FH₃¹¹⁺ as a kite: a two-sided bound from Temple's inequality, with the next level bounded by Sturmians

An electron moves around these fixed nuclei, with positions (x, y, z) in bohr:
  1: charge 9 at (0.002, 0, 0)
  2: charge 1 at (−0.718, 0, 0)
  3: charge 1 at (−0.478, 0.24, 0)
  4: charge 1 at (−0.478, −0.24, 0)
E is the ground-state energy. In atomic units, without the constant repulsion between the nuclei, H = −∇²/2 + V, where V is the sum over the nuclei of −(charge)/(distance from the nucleus). Write Δ for ∇².
A variational calculation with many Gaussians gives E ≈ −45.640 (computed). It guides the search, but the proof does not rely on it. The task is to bound E from both sides, without a basis set. Proved bounds are rounded outwards at each step, and the window comes from the printed bounds.

Let E₁ be the next level among states that are even in y and z, as the lowest one is. On these states (H − E)(H − E₁) ≥ 0, as no level lies between. For a trial state with mean ⟨H⟩ < E₁ and variance σ² = ⟨H²⟩ − ⟨H⟩², that gives
  ⟨H⟩ − σ²/(E₁ − ⟨H⟩) ≤ E ≤ ⟨H⟩ (Temple's inequality).
E₁ may be replaced by a proved lower bound that is still above ⟨H⟩, but not by a variational estimate, which is too high. So first bound E₁ from below.

Let T = (k² − ∇²)/2. By the Birman–Schwinger principle, H has as many levels below −k²/2 as −kT⁻¹V has eigenvalues above k. For one nucleus of charge Z, that operator's eigenvalues are Z/n, and its eigenfunctions are the Sturmians of shell n, which are hydrogen-like orbitals that all have the exponent k. Keep the shells n ≤ N on each nucleus, and raise its other eigenvalues to Z/(N + 1). In the inner product ⟨f|T|g⟩, that gives
  −kT⁻¹V ≤ C + F,
where the number C is the sum of Z/(N + 1) over the nuclei, and F is the sum of Z(1/n − 1/(N + 1)) times the projection on each shell that is kept. F has finite rank, so its eigenvalues are those of a small matrix of the Sturmians' overlaps. These are polynomials times exponentials, such as (1 + kR) exp(−kR) for two 1s Sturmians a distance R apart. If C plus F's second largest eigenvalue on these states is at most k, then E₁ ≥ −k²/2. Each step tries one more shell on each group of nuclei, up to N = 3, and keeps the best if it gains enough. Here are the smallest such k, rounded up, as shells are added, where N is listed for the groups of nuclei {1}, {2} and {3, 4}:
  N | size of the matrix | C | k | F's two largest eigenvalues | −k²/2, rounded down
  1, 1, 1 | 3 | 6.000 | 6.77 | 4.519, 0.764 | −23
  2, 1, 1 | 5 | 4.500 | 6.28 | 6.028, 1.774 | −20 (kept)
  1, 2, 1 | 5 | 5.833 | 6.75 | 4.527, 0.906 | −23
  1, 1, 2 | 6 | 5.667 | 6.67 | 4.582, 1.003 | −23
One more step, not shown, raises the bound by less than 5% of its distance from the computed E, so it is not kept. At k = 6.28, the condition was verified in interval arithmetic, which proves E₁ ≥ −20.

Terms that are alike share a coefficient, and are written as sums:
  Σ is over all the nuclei
  Σ_A is over nucleus 1
  Σ_K is over the pairs (2, 3) and (2, 4), 0.34 apart
  Σ_M is over the pairs (1, 3) and (1, 4), 0.54 apart
  Σ_N is over the pair (1, 2), 0.72 apart
Inside a sum, a is the electron's distance from the first nucleus and b from the second. So |∇a| = 1 and Δa = 2/a, and c = ∇a·∇b is the cosine of the angle between the directions to the two nuclei. Also r² = x² + y² + z².

Now take ψ = P, with P a combination of Slater-like functions, so that Hψ = VP − ΔP/2. The variance is the mean square of Hψ/ψ − ⟨H⟩, the deviation of the local energy. The tables of regions show where that is large, but do not steer the search. Each round scans a fixed list of functions, with exponents and constants sized from the variational calculation, skipping any that are nearly combinations of those in use. Of the candidates that do not raise ⟨H⟩ too far, it keeps the one that gives the least σ². The others shown are sampled afterwards, favouring a low σ² or ⟨H⟩ but leaving out near-ties with the one kept. These rounds are only computed, and the last state is then treated rigorously.

Using the computed E, draw an exponent at random near 0.9√(−2E), and round it. Start with equal orbitals on all the nuclei, P = Σ(exp(−8.6a)).
Then ⟨H⟩ ≈ −14.4 and σ² ≈ 2400. As ⟨H⟩ is above −20, this gives no lower bound yet.

Round 1. The variance comes from these regions:
  region | probability | share of σ² | mean deviation there
  within 0.1 of nucleus 1 | 4% | 3% | −40
  within 0.1 of nucleus 2 | 6% | 28% | 70
  within 0.1 of nucleus 3 or 4 | 10% | 56% | 70
  in between | 70% | 11% | −11
  over 0.3 from every nucleus | 10% | 2% | −23
Some of the candidates have these Laplacians:
  f = Σ_K((a − b)² exp(−4.3a − 4.3b)), Δf = Σ_K((4(a − b)/a − 8.6(a − b)²/a − 4(a − b)/b − 8.6(a − b)²/b + 4(1 − c) + 36.98(1 + c)(a − b)²) exp(−4.3a − 4.3b)).
  f = Σ_K((a + b) exp(−4.3a − 4.3b)), Δf = Σ_K((2/a − 8.6(a + b)/a + 2/b − 8.6(a + b)/b − 17.2(1 + c) + 36.98(1 + c)(a + b)) exp(−4.3a − 4.3b)).
  f = Σ_N(exp(−8.6a)/(0.2 + b)), Δf = Σ_N((−17.2/(a(0.2 + b)) + 73.96/(0.2 + b) − 2/(b(0.2 + b)²) + 17.2c/(0.2 + b)² + 2/(0.2 + b)³) exp(−8.6a)).
  f = x² exp(−8.6√(0.05 + r²))/(0.05 + r²), Δf = (2/(0.05 + r²) − 60.2x²/((0.05 + r²)√(0.05 + r²)) − 14x²/(0.05 + r²)² + 73.96r²x²/(0.05 + r²)² + 43r²x²/((0.05 + r²)²√(0.05 + r²)) + 8r²x²/(0.05 + r²)³) exp(−8.6√(0.05 + r²)).
  f = Σ_A(exp(−8.6a)), Δf = Σ_A((73.96 − 17.2/a) exp(−8.6a)).
With the coefficients that minimize σ² for each of the 90 candidates, the results include:
  function | its coefficient | ⟨H⟩ | σ²
  Σ_K((a − b)² exp(−4.3a − 4.3b)) | −18 | −22.98 | 889
  Σ_K((a + b) exp(−4.3a − 4.3b)) | −63 | −14.62 | 74.8
  Σ_N(exp(−8.6a)/(0.2 + b)) | 830 | −45.15 | 35.2
  x² exp(−8.6√(0.05 + r²))/(0.05 + r²) | 60 | −14.36 | 1320
  Σ_A(exp(−8.6a)) | 780 | −45.53 | 12.9
Keep Σ_A(exp(−8.6a)). Rounded, P = Σ(exp(−8.6a)) + 800 Σ_A(exp(−8.6a)).
Then ⟨H⟩ ≈ −45.53 and σ² ≈ 13. Temple's correction is about 13/26 ≈ 0.50.

Round 2. The variance comes from these regions:
  region | probability | share of σ² | mean deviation there
  within 0.1 of nucleus 1 | 25% | 80% | −4
  over 0.3 from every nucleus | 10% | 8% | 3.0
  elsewhere | 65% | 12% | 1.0
Some of the candidates have these Laplacians:
  f = Σ_M(exp(−8.6b)/(0.5 + a)), Δf = Σ_M((−17.2/(b(0.5 + a)) + 73.96/(0.5 + a) − 2/(a(0.5 + a)²) + 17.2c/(0.5 + a)² + 2/(0.5 + a)³) exp(−8.6b)).
  f = y² exp(−15√(0.05 + r²)), Δf = (2 + 225r²y²/(0.05 + r²) + 15r²y²/((0.05 + r²)√(0.05 + r²)) − 105y²/√(0.05 + r²)) exp(−15√(0.05 + r²)).
  f = y² exp(−8.6√(0.02 + r²))/(0.02 + r²), Δf = (2/(0.02 + r²) − 60.2y²/((0.02 + r²)√(0.02 + r²)) − 14y²/(0.02 + r²)² + 73.96r²y²/(0.02 + r²)² + 43r²y²/((0.02 + r²)²√(0.02 + r²)) + 8r²y²/(0.02 + r²)³) exp(−8.6√(0.02 + r²)).
  f = Σ_K(exp(−8.6a)/(0.2 + b)), Δf = Σ_K((−17.2/(a(0.2 + b)) + 73.96/(0.2 + b) − 2/(b(0.2 + b)²) + 17.2c/(0.2 + b)² + 2/(0.2 + b)³) exp(−8.6a)).
  f = exp(−15√(0.05 + r²)), Δf = (225r²/(0.05 + r²) + 15r²/((0.05 + r²)√(0.05 + r²)) − 45/√(0.05 + r²)) exp(−15√(0.05 + r²)).
  f = exp(−8.6√(0.05 + r²)), Δf = (73.96r²/(0.05 + r²) + 8.6r²/((0.05 + r²)√(0.05 + r²)) − 25.8/√(0.05 + r²)) exp(−8.6√(0.05 + r²)).
With the coefficients that minimize σ² for each of the 89 candidates, the results include:
  function | its coefficient | ⟨H⟩ | σ²
  Σ_M(exp(−8.6b)/(0.5 + a)) | no gain (meaning under about 1%)
  y² exp(−15√(0.05 + r²)) | −11000 | −45.553 | 12.0
  y² exp(−8.6√(0.02 + r²))/(0.02 + r²) | −60 | −45.549 | 11.7
  Σ_K(exp(−8.6a)/(0.2 + b)) | no gain
  exp(−15√(0.05 + r²)) | −970 | −45.527 | 5.10
  exp(−8.6√(0.05 + r²)) | −220 | −45.612 | 1.16
Keep exp(−8.6√(0.05 + r²)). Rounded, P = Σ(exp(−8.6a)) + 800 Σ_A(exp(−8.6a)) − 220 exp(−8.6√(0.05 + r²)).
Then ⟨H⟩ ≈ −45.612 and σ² ≈ 1.2. Temple's correction is about 1.2/26 ≈ 0.046.
In one more round, the best candidate needs very large coefficients, so stop here.

For the last state kept, integration with interval arithmetic on boxes, with separate bounds at the nuclei and far away, gives −45.6160 ≤ ⟨H⟩ ≤ −45.6078 and σ² ≤ 1.18. Temple's correction is at most 1.18/25.6 ≤ 0.0461, which proves −45.6621 ≤ E ≤ −45.6078, a window of 0.054.